Critical couplings of the tail 1/r⁶ − 1/r⁷ outside a hard core, from Birman–Schwinger traces

In the continuum in three dimensions, H = −∇² − g v(r) (ħ = 1, mass ½), with v(r) = 1/r⁶ − 1/r⁷ outside a hard core at r = 1, where the wavefunction vanishes. Bound states with ℓ = 0 appear at couplings g₁ < g₂ < …. Bound the first two from the sums Tₙ = Σⱼ gⱼ⁻ⁿ, then repeat for ℓ = 1 and for ℓ = 2.

Bounds are rounded outwards (lower ones down, upper ones up). Percentages come from the printed numbers.

At zero energy the decaying radial function is f/r, with f″ = −g v f and f(∞) = 1. It fits the core when the Jost function D(g) = f(1) vanishes. In f = Σ(−g)ⁿfₙ, with f₀ = 1, the step from v fₙ to fₙ₊₁ turns r^(−p) into r^(2−p)/((p − 2)(p − 1)). With D = Σ(−g)ⁿdₙ:

v f₀ = 1/r⁶ − 1/r⁷
f₁ = 1/(20r⁴) − 1/(30r⁵)
d₁ = 1/20 − 1/30 = 1/60 ≈ 0.01666667
v f₁ = 1/(20r¹⁰) − 1/(12r¹¹) + 1/(30r¹²)
f₂ = 1/(1440r⁸) − 1/(1080r⁹) + 1/(3300r¹⁰)
d₂ = 1/1440 − 1/1080 + 1/3300 = 17/237600 ≈ 0.00007154882
v f₂ = 1/(1440r¹⁴) − 7/(4320r¹⁵) + 73/(59400r¹⁶) − 1/(3300r¹⁷)
f₃ = 1/(224640r¹²) − 1/(112320r¹³) + 73/(12474000r¹⁴) − 1/(792000r¹⁵)
d₃ = 1/224640 − 1/112320 + 73/12474000 − 1/792000 = 179/1297296000 ≈ 1.379793×10⁻⁷
d₄ = 499/3315375360000, d₅ ≈ 1.054378×10⁻¹³, d₆ ≈ 5.141391×10⁻¹⁷

Decimals are shown rounded, and later steps use unrounded values. D is the determinant Π(1 − g/gⱼ) of a positive kernel, so T₁ = d₁, T₂ = d₁T₁ − 2d₂, and so on by Newton's identities:

T₂ = 1/3600 − 17/118800 = 1/7425 ≈ 0.00013468013
T₃ = 1/445500 − 17/14256000 + 179/432432000 = 317/216216000 ≈ 1.4661265×10⁻⁶
T₄ = 317/12972960000 − 17/1764180000 + 179/77837760000 − 499/828843840000 ≈ 1.6496848×10⁻⁸
T₅ ≈ 1.8664959×10⁻¹⁰, T₆ ≈ 2.1139696×10⁻¹²

Positivity means Tₙ^(−1/n) < g₁ < Tₙ₋₁/Tₙ. By Bonferroni's inequalities, the first zero of D cut off at order n is a lower bound for odd n and an upper one for even n. A validated node count gives 88.271648 < g₁ < 88.271649, and brackets give each printed bound's relative error, from the middle of that interval.

n | Tₙ^(−1/n) | Tₙ₋₁/Tₙ | zero at order n
1 | 60.0 (32%) | none | 60.0 (32%)
2 | 86.1 (2.5%) | 123.8 (40%) | none
3 | 88.02 (0.29%) | 91.9 (4.1%) | 87.0 (1.4%)
4 | 88.236 (0.040%) | 88.88 (0.69%) | 88.351 (0.090%)
5 | 88.2662 (0.0062%) | 88.39 (0.13%) | 88.2682 (0.0039%)
6 | 88.27076 (0.0010%) | 88.294 (0.025%) | 88.27176 (0.00013%)

Four traces also define a 2×2 Ritz problem, (T₁ − gT₂)(T₃ − gT₄) = (T₂ − gT₃)², or g² − 1072.207g + 87126.42 = 0. Its roots G₁ ≈ 88.576 and G₂ ≈ 983.63 give g₁ ≤ 88.58, 2.0 times closer than T₃/T₄, and g₂ ≤ 984. Taking G₂⁻⁴ ≈ 1.07×10⁻¹² out of T₄ raises that trace's bound from 88.2368 to g₁ ≥ 88.2382, which removes 4.0% of its error. Taking G₁⁻² ≈ 0.00012746 out of T₂ gives g₂ ≥ 372, which is 17% below the node count's g₂ ≈ 446.19.

For ℓ = 1, the divisor is (p − 2)(p + 1):
v f₀ = 1/r⁶ − 1/r⁷
f₁ = 1/(28r⁴) − 1/(40r⁵)
d₁ = 1/28 − 1/40 = 3/280 ≈ 0.01071429
v f₁ = 1/(28r¹⁰) − 17/(280r¹¹) + 1/(40r¹²)
f₂ = 1/(2464r⁸) − 17/(30240r⁹) + 1/(5200r¹⁰)
d₂ = 1/2464 − 17/30240 + 1/5200 = 389/10810800 ≈ 0.00003598254
d₃ = 6031/102918816000, d₄ ≈ 5.621398×10⁻¹¹
T₂ = 9/78400 − 389/5405400 = 2593/60540480 ≈ 0.00004283085
T₃ = 2593/5650444800 − 389/1009008000 + 6031/34306272000 = 4787/19211512320 ≈ 2.491735×10⁻⁷
T₄ ≈ 2.669716×10⁻⁹ − 1.541162×10⁻⁹ + 6.278527×10⁻¹⁰ − 2.248559×10⁻¹⁰ ≈ 1.531551×10⁻⁹
Then g² − 1634.440g + 237947.4 = 0, so 159.85 ≤ g₁ ≤ 161.6 and, from T₂, 470 ≤ g₂ ≤ 1473.

For ℓ = 2, the divisor is (p − 2)(p + 3):
v f₀ = 1/r⁶ − 1/r⁷
f₁ = 1/(36r⁴) − 1/(50r⁵)
d₁ = 1/36 − 1/50 = 7/900 ≈ 0.007777778
v f₁ = 1/(36r¹⁰) − 43/(900r¹¹) + 1/(50r¹²)
f₂ = 1/(3744r⁸) − 43/(113400r⁹) + 1/(7500r¹⁰)
d₂ = 1/3744 − 43/113400 + 1/7500 = 3131/147420000 ≈ 0.00002123864
d₃ ≈ 2.972255×10⁻⁸, d₄ ≈ 2.531013×10⁻¹¹
T₂ = 49/810000 − 3131/73710000 = 83/4606875 ≈ 0.00001801655
T₃ = 83/592312500 − 3131/18954000000 + 115912151/1299934818000000 ≈ 6.410699×10⁻⁸
T₄ ≈ 4.986099×10⁻¹⁰ − 3.826470×10⁻¹⁰ + 2.311754×10⁻¹⁰ − 1.012405×10⁻¹⁰ ≈ 2.458978×10⁻¹⁰
Then g² − 2363.477g + 542903.7 = 0, so 252.54 ≤ g₁ ≤ 257.9 and, from T₂, 579 ≤ g₂ ≤ 2106.

In these two cases node counts give g₁ ≈ 160.07 and 253.35, and g₂ ≈ 592.89 and 762.44, so g₂/g₁ goes from 5.05 to 3.70 and 3.01. Bargmann's 1/T₁ now falls short of g₁ by 42% and 49%, and T₂^(−1/2) by 4.5% and 7.0%. Since 257.9 < 372, the first ℓ = 2 level binds before the second ℓ = 0 level.